Free energy of the Ising antiferromagnet on a two-dimensional net with coordination 2, 3 and 5

The infinite net has sites A, B and C in each cell (x,y). The bonds are A–B, A–B(1,0), A–C(0,−1), B–B(1,0), B–C and their translates, where a bare letter means cell 0. Each site has a spin + or −, and δᵢⱼ is 1 for equal spins and 0 otherwise. The Boltzmann weight has a factor (1/4)^δᵢⱼ for each bond. Up to a shift of the energy's zero, that is H = −ΣJσᵢσⱼ with βJ = −0.693. Z sums these weights on a box of N sites with free boundaries. Bound p = lim (ln Z)/N, which is −βf per site.

Bounds are rounded outwards (lower ones down, upper ones up). Gaps and percentages come from the printed numbers.

Label sublattices by x mod 2, and give the states +, − independent probabilities (1/4, 3/4) on A₀; (3/4, 1/4) on A₁; (1/35, 34/35) on B₀; (34/35, 1/35) on B₁; (7/8, 1/8) on C₀; (1/8, 7/8) on C₁. By Gibbs–Bogoliubov, p is at least any state's entropy plus its mean log weight, here 0.3563 + 0.5048 ln(1/4), so p ≥ −0.3436.

Order the sites by y, then x, then letter, and write the weight as a product of one factor W per site, which depends on that site and on a few earlier ones, its shield. Summing over the last site turns its W into a number R(shield), and so on backwards, so each site multiplies Z by between min R and max R. Moving a positive factor from some sites in one W to their translates in another leaves p unchanged, and can make R more even. Each site is numbered 0, and its shield 1, 2, … is the first k of its list, but always includes those before the semicolon, with which it interacts.
A: C(0,−1); A(−1,0), B(−1,0), C(1,−1), C(2,−1), C(3,−1), C(4,−1), C(−1,0), C(5,−1), C(−2,0), C(6,−1)
B: A, B(−1,0), A(−1,0); C(1,−1), C(2,−1), C(3,−1), C(−1,0), C(4,−1), C(−2,0), C(5,−1), C(−3,0)
C: B; C(−1,0), C(−2,0), C(−3,0), A, C(−4,0), C(1,−1), C(2,−1), C(−5,0), C(3,−1), C(−6,0)
Shield states are listed up to reversing all spins.

With nothing moved, only the sites that interact with site 0 matter.
A: W = (1/4)^δ₀₁, and R = 1/4 + 1 = 5/4 always.
B: W = (1/4)^(δ₀₁ + δ₀₂ + δ₀₃), so R(+++) = 1/64 + 1 = 65/64, R(++−) = R(+−+) = R(+−−) = 1/16 + 1/4 = 5/16.
C: W = (1/4)^δ₀₁, and R = 1/4 + 1 = 5/4 always.
Hence 5/4 × 5/16 × 5/4 ≤ e^(3p) ≤ 5/4 × 65/64 × 5/4, and −0.239 ≤ p ≤ 0.154.

At k = 1, move factors from 2,3 of B to 0,1 of B.
A: W = (1/4)^δ₀₁, and R = 1/4 + 1 = 5/4 always.
B: W = (1/4)^(δ₀₁ + δ₀₂ + δ₀₃) · (5/2)^(δ₀₁ − δ₂₃), so R(+++) = 1/64 + 2/5 = 133/320, R(++−) = R(+−+) = 5/32 + 1/4 = 13/32, R(+−−) = 1/4 + 1/40 = 11/40.
C: W = (1/4)^δ₀₁, and R = 1/4 + 1 = 5/4 always.
Hence 5/4 × 11/40 × 5/4 ≤ e^(3p) ≤ 5/4 × 133/320 × 5/4, and −0.282 ≤ p ≤ −0.143.

At k = 3, move factors from 2,3 of A to 1,0 of B; 1,2 of B to 0,3 of A; 1,3 of B to 0,2 of A and 2,3 of B to 0,1 of B.
A: W = (1/4)^δ₀₁ · (19/22)^δ₂₃ · (5/4)^(δ₀₂ + δ₀₃), so R(+++) = 0.337 + 0.864 = 1.201, R(++−) = R(+−+) = 0.313 + 1.250 = 1.563, R(+−−) = 0.216 + 1.349 = 1.565.
B: W = (1/4)^(δ₀₁ + δ₀₂ + δ₀₃) · (22/19)^δ₀₁ · (4/5)^(δ₁₂ + δ₁₃) · (23/11)^(δ₀₁ − δ₂₃), so R(+++) = 0.0116 + 0.3061 = 0.3177, R(++−) = R(+−+) = 0.1211 + 0.2000 = 0.3211, R(+−−) = 0.2895 + 0.0299 = 0.3194.
C: W = (1/4)^δ₀₁, and R = 1/4 + 1 = 5/4 always.
Hence, rounding outwards, 1.200 × 0.3176 × 5/4 ≤ e^(3p) ≤ 1.566 × 0.3211 × 5/4, and −0.248 ≤ p ≤ −0.154.

At k = 4, move factors from 1,2 of A to 4,0 of A; 1,3 of A to 4,0 of B; 1,2 of B to 0,3 of A; 1,3 of B to 0,2 of A; 2,3 of B to 0,1 of B; 3,4 of B to 2,4 of A and 2,4 of B to 3,4 of A.
A: W = (1/4)^δ₀₁ · (11/13)^(δ₀₄ − δ₁₂) · (17/15)^δ₁₃ · (4/3)^(δ₀₂ + δ₀₃) · (25/24)^(δ₂₄ + δ₃₄), so R(++++) = 0.547 + 1.453 = 2.000, R(+++−) = 1.729, R(++−+) = 1.989, R(++−−) = 1.799, R(+−++) = 1.907, R(+−+−) = 0.3935 + 1.3319 ≈ 1.725, R(+−−+) = 1.989, R(+−−−) = 1.904.
B: W = (1/4)^(δ₀₁ + δ₀₂ + δ₀₃) · (15/17)^δ₀₄ · (3/4)^(δ₁₂ + δ₁₃) · (35/17)^(δ₀₁ − δ₂₃) · (24/25)^(δ₂₄ + δ₃₄), so R(++++) = 0.0071 + 0.2518 = 0.2589, R(+++−) = 0.0088 + 0.2411 = 0.2499, R(++−+) = R(+−++) = 0.0817 + 0.1800 = 0.2617, R(++−−) = R(+−+−) = 0.09265 + 0.15882 ≈ 0.2515, R(+−−+) = 0.220588 + 0.030357 ≈ 0.2509, R(+−−−) = 0.2304 + 0.0247 = 0.2551.
C: W = (1/4)^δ₀₁, and R = 1/4 + 1 = 5/4 always.
Hence, rounding outwards, 1.725 × 0.2498 × 5/4 ≤ e^(3p) ≤ 2.000 × 0.2618 × 5/4, and −0.207 ≤ p ≤ −0.141.

Next, arbitrary moved factors are optimized for each side separately, the lower one by a local search. The upper bound is then the Markov entropy decomposition, which replaces the entropy per site by that of a site given its shield. Gaps are relative to Δ = p + 0.4621, the gain over uniformly random states, which is 0.289 at the midpoint of the best bounds.
k | shield states | p ≥ | p ≤ | gap/Δ | time
1 | 6 | −0.239 | −0.149 | 31% | 0.06 s
2 | 8 | −0.239 | −0.149 | 31% | 0.06 s
3 | 12 | −0.198 | −0.156 | 15% | 0.06 s
4 | 24 | −0.187 | −0.161 | 9.0% | 0.07 s
5 | 48 | −0.183 | −0.164 | 6.6% | 0.07 s
7 | 192 | −0.1766 | −0.1694 | 2.5% | 0.1 s
9 | 768 | −0.1742 | −0.1714 | 0.97% | 0.6 s
11 | 3,072 | −0.17319 | −0.17228 | 0.31% | 7 s

Adding B(−1,0) for A and C(−2,0) for C at k = 3 divides the gap by 2.1, while adding A(−1,0) for A and C(−1,0) for C at k = 2 doesn't change it to the digits shown. The Bethe approximation, −0.0902, lies 28% of Δ above the best upper bound. At k = 7, the upper bound is 0.154 with nothing moved, no better with one-site factors, −0.1683 with pairs, no better with triples and −0.1694 with four-site factors, as with all factors.

The local distribution that attains the k = 11 upper bound has, uncertified, ⟨δᵢⱼ⟩ = 0.290, against 0.303 in the product state. With the weight (1/4)^(δᵢⱼ) changed to w^(δᵢⱼ), w = 5/21 gives p ≤ −0.19570 and w = 21/80 gives p ≤ −0.14855. As p is convex in ln w, with slope (5/3)⟨δᵢⱼ⟩, chords to p ≥ −0.17319 prove 0.276 ≤ ⟨δᵢⱼ⟩ ≤ 0.304, averaged over bonds. For the entropy s = p − (5/3)⟨δᵢⱼ⟩ ln(1/4) that means 0.464 ≤ s ≤ 0.531, out of ln 2 = 0.693.